Be³⁺ in a harmonic well and in an electric field of 1.5, m = 1: a moment bootstrap for the energy, and which identities to add

An electron moves at distance r from a nucleus of charge 4 fixed at the origin. A harmonic trap centred on the origin has frequency 1.5 along z and 0 across. An electric field of 1.5 is parallel to z. E is the lowest level with angular momentum 1 about the z axis. In atomic units
  H = −∇²/2 + V, with V = −4/r + 3z/2 + 9z²/8.
A large variational calculation gives E ≈ −1.92352 (computed). The task is to prove a lower bound without a basis set.

The configurations are |z| ≤ r. The lowest state is unique and has no nodes beyond those that its symmetry forces, so it is χ times a function of r and z, where χ = x + iy. As ∇²χ = 0, ∇²(χf) = χΔf, where Δf = ∇²f + 2∇χ·∇f/χ. Then
  |∇r|² = 1, |∇z|² = 1, ∇r·∇z = z/r, Δr = 4/r, Δz = 0.

Let ψ be the lowest state, ⟨X⟩ the mean of X with weight |ψ|², and g = ∇ ln(ψ/χ). For any function f, ⟨f(H − E)⟩ = 0, which after integrating by parts reads
  ⟨f|g|²/2 + f(V − E) − Δf/4⟩ = 0.
For any vector field Y, integrating by parts gives
  ⟨Y·g + div Y/2⟩ = 0,
where div includes the weight |χ|², so that div(h∇v) = ∇h·∇v + hΔv. Here Y and ∇f must stay bounded near the charges, have no jumps, and grow at most like a power, so that no boundary term is left. The bootstrap keeps a few of these identities, forgets that they come from a wave function, and allows any probability distribution of the configuration and of g that satisfies them. The bound is the lowest energy of any allowed distribution. An identity that this distribution already satisfies can't improve it alone. One that it violates may not either, if other distributions tie with it. To prove a bound, add the identities with multipliers, so that f and Y become sums, and κ multiplies the virial theorem, ⟨|g|²/2 − V′/2⟩ = 0, where V′ is the derivative of V with respect to a dilation, which multiplies each term by its degree in length. Completing the square in g gives
  ⟨f(V − E) − κV′/2 − Δf/4 + div Y/2 − |Y|²/(2(f + κ))⟩ ≤ 0, provided that f ≥ 0 and f + κ ≥ 0.
So if the function in these brackets is nowhere negative with E₀ in place of E, then (E − E₀)⟨f⟩ ≥ 0, and E ≥ E₀. “Proved” means that this was verified rigorously for all configurations by Bernstein subdivision. Proved bounds are rounded down, and the gaps and their percentages come from the bounds and E as printed. Limits are for ε → 0⁺, and a vanishing probability can still add to a mean that is large there. The distributions are rounded, so they meet even the kept identities only to within about 3% of their terms.

Each round scans a list of 29 simple identities for single additions, taking each f with its matching Y. It also looks for groups, by adding all the identities up to some degree and, if they gain, dropping the least useful in turn. It sets aside additions that gain too little, are numerically doubtful, or would bring more than 6 new identities or 17 in all. Of the rest it keeps the one with the largest estimate of ln(old gap/new gap)/(n + 1), even if another has a better bound. Here n is the number of identities added, and the gap is to the computed E. Any other additions shown are picked afterwards, and only if their bounds are worse and don't nearly tie. The tests on the distributions also come afterwards, and play no part in the choice.

Start with (1) and (2):
  (1) f = 1: ⟨|g|²⟩/2 − 4⟨1/r⟩ + 3⟨z⟩/2 + 9⟨z²⟩/8 − E = 0.
  (2) Y = ∇r: ⟨∇r·g⟩ + 2⟨1/r⟩ = 0.
With f = 1 and Y = 2∇r, E ≥ −2.51 is proved, which leaves a gap of 0.59 to the computed E.
The allowed distribution with the lowest energy is about this one (computed), which no wave function has:
  probability 1 at r = 2, z = −0.7 (at 110° to +z), with g = −2∇r
  probability 0.5ε at r = ε, z = 0 (at the origin, at 90° to +z), with g = −2∇r

Round 1. Some of the candidate identities, tested on this distribution with E = −2.51:
  (3) The virial theorem, from ⟨[H, G]⟩ = 0 for the generator G of dilations: ⟨|g|²⟩/2 − 2⟨1/r⟩ − 3⟨z⟩/4 − 9⟨z²⟩/8 = 0.
    Here the left side is 2.00 − 2.00 + 0.53 − 0.55 ≈ −0.02.
  (4) Y = ∇z: ⟨∇z·g⟩ = 0.
    Here the left side is 0.700.
  (5) Y = z∇r: ⟨z∇r·g⟩ + 5⟨z/r⟩/2 = 0.
    Here the left side is 1.40 − 0.88 ≈ 0.52.
  (6) Y = z∇z: ⟨z∇z·g⟩ + 1/2 = 0.
    Here the left side is −0.490 + 0.500 ≈ 0.010.
  (7) f = rz: ⟨rz|g|²⟩/2 − 3⟨z/r⟩/2 − 4⟨z⟩ + 3⟨rz²⟩/2 + 9⟨rz³⟩/8 − E⟨rz⟩ = 0.
    Here the left side is −2.80 + 0.53 + 2.80 + 1.47 − 0.77 − 3.51 ≈ −2.28.
  (8) Y = rz∇r: ⟨rz∇r·g⟩ + 3⟨z⟩ = 0.
    Here the left side is 2.80 − 2.10 ≈ 0.70.
Adding identities to those kept so far would give (computed):
  (3): no gain (meaning under about 1% of what is left to gain)
  (4), (5) and (6): E ≥ −2.15
  (7) and (8): no gain
  (4): no gain
  (5): no gain
Keep (4), (5) and (6). Leaving one of them out would give, for example (computed):
  (4) and (6) alone: E ≥ −2.32
  (4) and (5) alone: E ≥ −2.26
With f = 1 and Y = (2.03 + 0.3z)∇r + (0.54 + 0.34z)∇z, E ≥ −2.16 is proved, which leaves a gap of 0.24.

Round 2. Some of the candidate identities:
  (9) f = z²: ⟨z²|g|²⟩/2 − 1/2 − 4⟨z²/r⟩ + 3⟨z³⟩/2 + 9⟨z⁴⟩/8 − E⟨z²⟩ = 0.
  (10) Y = z²∇r: ⟨z²∇r·g⟩ + 3⟨z²/r⟩ = 0.
  (11) f = r: ⟨r|g|²⟩/2 − ⟨1/r⟩ − 4 + 3⟨rz⟩/2 + 9⟨rz²⟩/8 − E⟨r⟩ = 0.
  (12) Y = r∇r: ⟨r∇r·g⟩ + 5/2 = 0.
  (13) f = r²: ⟨r²|g|²⟩/2 − 5/2 − 4⟨r⟩ + 3⟨r²z⟩/2 + 9⟨r²z²⟩/8 − E⟨r²⟩ = 0.
  (14) Y = r²∇r: ⟨r²∇r·g⟩ + 3⟨r⟩ = 0.
Adding identities to those kept so far would give (computed):
  (9) and (10): E ≥ −2.004
  (11) and (12): E ≥ −2.126
  (7) and (8): no gain
  (13) and (14): E ≥ −2.127
  (3): no gain
Keep (9) and (10). Leaving one of them out would give, for example (computed):
  (9) alone: no gain
With f = 1 + 0.27z² and Y = (2.018 + 0.54z + 0.9z²)∇r + (0.607 + 0.7z)∇z, E ≥ −2.007 is proved, which leaves a gap of 0.083.

Round 3. Some of the candidate identities:
  (15) Y = z²∇z: ⟨z²∇z·g⟩ + ⟨z⟩ = 0.
  (16) f = z: ⟨z|g|²⟩/2 − 4⟨z/r⟩ + 3⟨z²⟩/2 + 9⟨z³⟩/8 − E⟨z⟩ = 0.
Adding identities to those kept so far would give (computed):
  (15): E ≥ −1.950
  (3): E ≥ −2.003
  (16): E ≥ −1.967
Keep (15). With f = 1 + 0.17z² and Y = (2.004 + 0.493z + 0.74z²)∇r + (0.596 + 0.64z − 0.117z²)∇z, E ≥ −1.952 is proved, which leaves a gap of 0.028.

Round 4. Some of the candidate identities:
  (17) Y = z³∇z: ⟨z³∇z·g⟩ + 3⟨z²⟩/2 = 0.
Adding identities to those kept so far would give (computed):
  (3): E ≥ −1.9492
  (16): E ≥ −1.9493
  (17): E ≥ −1.9386
Keep (17). With f = 1 + 0.06z² and Y = (2.0024 + 0.487z + 0.53z²)∇r + (0.601 + 0.553z − 0.193z² − 0.08z³)∇z, E ≥ −1.9391 is proved, which leaves a gap of 0.016.

Round 5. Some of the candidate identities:
  (18) f = r³: ⟨r³|g|²⟩/2 − 9⟨r⟩/2 − 4⟨r²⟩ + 3⟨r³z⟩/2 + 9⟨r³z²⟩/8 − E⟨r³⟩ = 0.
  (19) Y = r³∇r: ⟨r³∇r·g⟩ + 7⟨r²⟩/2 = 0.
Adding identities to those kept so far would give (computed):
  (11) and (12): E ≥ −1.9365
  (18) and (19): E ≥ −1.9358
  (3): E ≥ −1.9384
Keep (18) and (19). With f = 1 + 0.049z² + 0.00024r³ and Y = (2.0034 + 0.488z + 0.51z² + 0.0004r³)∇r + (0.6015 + 0.544z − 0.207z² − 0.094z³)∇z, E ≥ −1.9362 is proved, which leaves a gap of 0.013.
One more round was tried, but did not end in a better proved bound.

With 11 identities, the gap is 2.2% of the first one.